Replacing an exponential by a rational function for a Yukawa well in four dimensions

(a) A particle in four dimensions has H = −∇² + V with V = −2/r − 20e^(−r)/r (ħ²/2m = 1). E₀ is its lowest energy with angular momentum ℓ = 1. Enclose E₀ using only rational arithmetic for the lower bound.
(b) As in (a), with V = −2/r − 36e^(−r)/r.

Bounds are rounded outwards (lower ones down, upper ones up). Gaps and percentages come from the rounded numbers as printed.

(a) Writing ψ = rYf(r), with Y a spherical harmonic, makes f a radial function in 6 dimensions, with ∇²f = f″ + 5f′/r and weight r⁵.

For real W(r), integrating ‖f′ + Wf‖² by parts gives H = A†A + U, with A = d/dr + W and U = V + div W − W², where div W = W′ + 5W/r (it is enough to treat f that vanish near r = 0). As A†A ≥ 0, E₀ ≥ inf U, and a number lies under U if the difference can be written with no negative term. Cutting the series of e^r makes the well deeper, so V may be replaced by a rational function under it.

With V ≥ −2/r − 20/(r + r²) and W = 2(4r + 7)/(3(r + 1)),
  div W − W² = −2(32r³ + 52r² − 58r − 105)/(9r(r + 1)²)
  r(r + 1)²(U + 31/4) = 23r³/36 + 35r²/18 − 121r/36 + 4/3 = (r − 2/3)²(23r/36 + 151/54) + r/12 + 22/243 ≥ 0
so E₀ ≥ −31/4 = −7.75.

With V ≥ −2/r − 20/(r + r² + r³/2) and W = (14r + 29)/(6(r + 1)),
  div W − W² = −(196r³ + 392r² − 359r − 870)/(36r(r + 1)²)
  r(r + 1)²(r² + 2r + 2)(U + 35/6) = 7r⁵/18 − 4r⁴/9 + 365r³/36 + 10r²/3 − 217r/18 + 13/3 = (r − 1/2)²[(7/18)r(r − 1/14)² + 629r/63 + 37/3] + (r − 71/64)² + 79/4096 ≥ 0
so E₀ ≥ −35/6 > −5.834.

Upper bound. With the true V, f = e^(−ar) has ⟨H⟩ = a² − 4a/5 − 8a(2a/(2a + 1))⁵, least near a = 3.81. For a = 11/3, E₀ ≤ 121/9 − 44/15 − (88/3)(22/25)⁵ < −4.969.

So −5.834 ≤ E₀ ≤ −4.969, a gap of 6.0% of the kinetic energy (14.4). Numerically (uncertified) E₀ ≈ −5.0225. On the same scale the lower bounds −7.750 and −5.834 miss it by 19% and 5.6%, and the upper by 0.37%.

(b) With V ≥ −2/r − 36/(r + r²) and W = (17r + 23)/(3(r + 1)),
  div W − W² = −(289r³ + 527r² − 53r − 345)/(9r(r + 1)²)
  r(r + 1)²(U + 289/9) = 11r²/3 − 2r + 1/3 = 3(r − 1/3)² + 2r²/3 ≥ 0
so E₀ ≥ −289/9 > −32.112.

With V ≥ −2/r − 36/(r + r² + r³/2) and W = 8(2r + 3)/(3(r + 1)),
  div W − W² = −8(32r³ + 66r² − 45)/(9r(r + 1)²)
  r(r + 1)²(r² + 2r + 2)(U + 146/5) = 34r⁵/45 − 34r⁴/45 + 998r³/45 + 178r²/15 − 88r/5 + 4 = (r − 2/5)²[(r − 5)²(34r/45 + 17/36) + 5r/6 + 475/36] + 6239r⁴/900 + 1564r³/1125 ≥ 0
so E₀ ≥ −146/5 = −29.2.

Upper bound. With the true V, f = e^(−ar) has ⟨H⟩ = a² − 4a/5 − (72a/5)(2a/(2a + 1))⁵, least near a = 7.22. For a = 22/3, E₀ ≤ 484/9 − 88/15 − (528/5)(44/47)⁵ < −28.023.

So −29.200 ≤ E₀ ≤ −28.023, a gap of 2.3% of the kinetic energy (52.1). Numerically (uncertified) E₀ ≈ −28.0537. On the same scale the lower bounds −32.112 and −29.200 miss it by 7.8% and 2.2%, and the upper by 0.059%.